Glauber dynamics of the three-state Potts model on the square–octagon lattice

Every site of the square–octagon lattice (each site has 2 square bonds and 1 linking bond) has a colour a, b or c. A configuration's weight has a factor 3/2 per square bond with equal colours, 1/3 per linking bond with equal colours and 2 per a. At rate 1 each site is redrawn given the rest. Bound the generator's least nonzero decay rate Δ, for all large periodic systems whose sides are multiples of 6 cells.

All bounds and ranges are rounded outwards (lower limits down, upper ones up). The percentage width comes from the printed bounds.

Dobrushin's bound. A one-site difference between two coupled copies heals at rate 1. It spreads to a neighbour no faster than its influence, the total variation by which it changes that neighbour's law. So Δ ≥ 1 − Σ influence. Throughout, outside neighbours are treated as independent, even if shared or adjacent, which only adds cases. A site's law, as one neighbour (the partner) changes, with one row for each value of its odds, up to symmetry:
other neighbours | odds a:b:c without the partner | odds if the partner is a, b, c | influence
square bond:
square a, linking a | 1:1:1 | 3:2:2, 2:3:2, 2:2:3 | 1/7
square a, linking b | 9:1:3 | 27:2:6, 6:1:2, 18:2:9 | 153/1015
square b, linking a | 4:9:6 | 2:3:2, 8:27:12, 4:9:9 | 171/1034
square b, linking c | 12:9:2 | 18:9:2, 24:27:4, 4:3:1 | 294/1595
square b, linking b | 4:1:2 | 6:1:2, 8:3:4, 4:1:3 | 1/6
linking bond:
square aa | 9:2:2 | 3:2:2, 27:2:6, 27:6:2 | 12/35
square ab | 6:3:2 | 2:3:2, 6:1:2, 18:9:2 | 8/21
square bc | 4:3:3 | 4:9:9, 4:1:3, 4:3:1 | 7/22
square bb | 8:9:4 | 8:27:12, 8:3:4, 24:27:4 | 88/235
With the largest influences rounded up, 1 − (2·0.1844 + 1·8/21) gives Δ ≥ 0.250.

Pairs. Minus the generator is a sum H of projectors hₓ = 1 − (conditional average over site x), which commute unless adjacent, so H² ≥ H + Σ{h,h′} over bonds. Also {h,h′} ≥ −c(h + h′), with c the two sites' maximal correlation given the rest. The largest distinct values:
bond | their odds without each other | joint weights | c²
square | 1:1:1, 12:9:2 | [[36,18,4], [24,27,4], [24,18,6]] | 0.0261
square | 9:1:3, 12:2:9 | [[108,12,54], [8,2,6], [24,4,27]] | 0.0265
square | 4:1:2, 12:2:9 | [[72,8,36], [12,3,9], [24,4,27]] | 0.0293
square | 12:9:2, 12:9:2 | [[144,72,16], [72,81,12], [16,12,4]] | 0.0333
linking | 6:3:2, 6:3:2 | [[36,54,36], [54,9,18], [36,18,4]] | 0.13492
linking | 6:3:2, 6:2:3 | [[12,12,18], [18,2,9], [12,4,2]] | 0.12574
linking | 6:3:2, 8:9:4 | [[48,162,72], [72,27,36], [48,54,8]] | 0.12964
linking | 8:9:4, 8:9:4 | [[64,216,96], [216,81,108], [96,108,16]] | 0.13645
So c ≤ 0.1825 on square bonds and 0.3694 on linking bonds. Then 1 − (2·0.1825 + 1·0.3694) gives Δ ≥ 0.2656.

The coefficient of h may depend on the other sites, which h leaves alone. An exact check shows {h,h′} + ah + a′h′ ≥ 0 with these a, listed by the site's odds without its partner, for partner a, b, c:
square bond: 1:1:1 → 0.17, 0.15, 0.15; 9:1:3 → 0.14, 0.06, 0.19; 9:3:1 → 0.14, 0.19, 0.06; 4:9:6 → 0.13, 0.17, 0.19; 4:1:2 → 0.18, 0.07, 0.19; 12:9:2 → 0.18, 0.21, 0.11; 4:6:9 → 0.13, 0.19, 0.17; 12:2:9 → 0.18, 0.11, 0.21; 4:2:1 → 0.18, 0.19, 0.07
linking bond: 9:2:2 → 0.33, 0.38, 0.38; 6:3:2 → 0.39, 0.43, 0.29; 8:9:4 → 0.34, 0.52, 0.25; 8:4:9 → 0.34, 0.25, 0.52; 6:2:3 → 0.39, 0.29, 0.43; 4:3:3 → 0.29, 0.36, 0.36
Over its bonds, a site's a add up, for example, to 2·0.17 + 0.33 = 0.67 amid square aa, linking a; 0.15 + 0.13 + 0.39 = 0.67 amid square ab, linking a; 0.15 + 0.13 + 0.39 = 0.67 amid square ac, linking a; 0.06 + 0.18 + 0.43 = 0.67 amid square ab, linking b; 0.19 + 0.18 + 0.29 = 0.66 amid square ac, linking b; 0.19 + 0.18 + 0.29 = 0.66 amid square ab, linking c; 0.06 + 0.18 + 0.43 = 0.67 amid square ac, linking c; 2·0.17 + 0.34 = 0.68 amid square cc, linking a. The largest possible sum is 0.68, so Δ ≥ 0.32.

Clusters. A semidefinite program shares the products in H² among the bonds and the connected sets of k sites, so that each set's Σb{h,h′} + Σah is ≥ 0 for every boundary. Then Δ ≥ 1 − Σa, summed over the sets that contain a site.
k | shapes | boundary cases | Δ ≥ (each a constant) | Δ ≥ (each a depends on the neighbours) | unknowns in the latter | seconds
2 | 2 | 66 | 0.2656 | 0.347 | 45 | 0.1
3 | 2 | 363 | 0.326 | 0.371 | 167 | 8
Without the positive products of non-neighbours, k = 3 gives 0.363.

Upper bound. Δ ≤ ⟨H²⟩/⟨H⟩ for any test function. Take Σεₓuₓ, with u = 1, 0, 0 on a, b, c and ε changing sign across linking bonds only. With dₓ = hₓuₓ, the ratio is 1 + 2Σ_bonds Re(ε*ε′)⟨dd′⟩/Σ_sites |ε|²⟨d²⟩. Each average lies between its extremes over all boundary conditions of a surrounding patch:
patch | ⟨d²⟩ | ⟨dd′⟩ square | ⟨dd′⟩ linking | Δ ≤
6 sites (0.02 s) | 0.196 to 0.214 | −0.0294 to −0.0251 | 0.0682 to 0.0727 | 0.447
10 sites (0.06 s) | 0.203 to 0.21 | −0.0286 to −0.0264 | 0.0691 to 0.0718 | 0.420
12 sites (0.3 s) | 0.204 to 0.21 | −0.0283 to −0.0268 | 0.0699 to 0.0715 | 0.412
Per cell, the last is 1 + (−8·0.0268 − 4·0.0699)/(4·0.21). So 0.371 ≤ Δ ≤ 0.412, a width of 10% of the upper bound.